Rydberg blockade on a 23-site patch of the maple-leaf lattice, at detuning Δ = 0

23 atoms sit on a triangular grid of spacing 1 (dots are empty):
   .   1   .   .
 .   2   3   .   .
   .   4   .   .
 .   5   6   7   8
   9  10  11  12
13  14   .  15  16
  17  18  19  20
 .  21  22  23   .
A radius of 1.9 blockades 76 pairs. No such pair may be doubly excited. In units of half the Rabi frequency, H = −Σ σˣᵢ − Δk on the allowed configurations, where k counts excited atoms and Δ = 0. Bound the lowest energy E₀.

Bounds, including those on Hψ/ψ, ⟨k⟩ and the cliques' levels, are rounded outwards (lower ones down, upper ones up). Widths come from the printed bounds.

Keeping the blockade only inside the cliques {1,2,3,4}, {5,6,10,11}, {7,8}, {9,13,14,17}, {12,15,16,20}, {18,19,22,23}, {21} enlarges the space, which can only lower the energy. Each clique is then a superatom whose drive grows as √size, with lowest level −√4 = −2, −√2 > −1.415 and −√1 = −1, so E₀ ≥ −5×2 − 1.415 − 1 = −12.415.

Off-diagonal elements are ≤ 0, so E₀ ≥ min Hψ/ψ for any ψ > 0 (Barta). The N(k) configurations with k excitations leave at most F(k) atoms free to be excited. Take ψ = 0.55ᵏ. Then Hψ/ψ (last column) is lowest for an excited set that leaves the most free:
k | N | such a set | its free atoms | F | −k/0.55 − 0.55F ≥
0 | 1 | {} | {1…23} | 23 | −12.65
1 | 23 | {1} | {5…23} | 19 | −12.27
2 | 177 | {1,8} | {5,6,9,10,13,14,15,17…23} | 14 | −11.34
3 | 563 | {13,21,23} | {1…8,11,12,16} | 11 | −11.51
4 | 732 | {1,5,13,21} | {7,8,12,15,16,20,23} | 7 | −11.13
5 | 333 | {1,5,13,21,23} | {7,8,12,16} | 4 | −11.3
6 | 45 | {5,7,13,16,21,23} | {1,3} | 2 | −12.01
7 | 2 | {1,5,7,13,16,21,23} | {} | 0 | −12.73
So this ψ gives E₀ ≥ −12.73. From above, ψ = 0.45ᵏ weights the rows by N×0.2025ᵏ, mostly k = 0 (5.3%), k = 1 (24.6%), k = 2 (38.3%), k = 3 (24.7%) and k = 4 (6.5%). The unrounded weights give ⟨k⟩ ≥ 2.043, so E₀ ≤ −(2/0.45)⟨k⟩ ≤ −9.08.

Now let ψ be any function of k. Barta gives E₀ ≥ −11.45 if every ratio r(k) = ψ(k+1)/ψ(k) has F(k)r(k) ≤ 11.45 − k/r(k−1). Rounding each down:
  r(0) = 11.45/23 → 0.4978
  r(1) = (11.45 − 1/0.4978)/19 → 0.4969
  r(2) = (11.45 − 2/0.4969)/14 → 0.5303
  r(3) = (11.45 − 3/0.5303)/11 → 0.5266
  r(4) = (11.45 − 4/0.5266)/7 → 0.5505
  r(5) = (11.45 − 5/0.5505)/4 → 0.5918
  r(6) = (11.45 − 6/0.5918)/2 → 0.6557
and finally 11.45 − 7/0.6557 ≈ 0.77 ≥ 0. This is a tridiagonal eigenproblem with squared off-diagonals (k+1)F(k) = 23, 38, 42, 44, 35, 24, 14. Rayleigh's upper bound replaces F(k) by its mean (k+1)N(k+1)/N(k), giving 23, 2²×177/23 ≈ 30.8, 3²×563/177 ≈ 28.6, 4²×732/563 ≈ 20.8, 5²×333/732 ≈ 11.4, 6²×45/333 ≈ 4.86, 7²×2/45 ≈ 2.18.

Barta's and Rayleigh's bounds, each optimized separately, with parameters counted after symmetry and widths relative to the 9.3514 that driving provably gains:
  ψ(k), from the two tridiagonal eigenvalues (7 parameters): [−11.4476, −9.1141], 25%
  a factor per excited atom (23 parameters): [−11.6361, −9.2996], 25%
  × a function of k (29 parameters, 0.1 s): [−10.6197, −9.3133], 14%
  × a factor per free atom (51 parameters, 0.9 s): [−9.5956, −9.3482], 2.6%
  eigenvector (all 1876 configurations): [−9.3515, −9.3514]

Elsewhere ψ(k) gives [−4.74, −4.30] at Δ = −4, [−19.56, −15.41] at Δ = 2 and [−140.70, −140.10] at Δ = 20. For large Δ the ends approach −7Δ − 14/Δ and −7Δ − 2.18/Δ.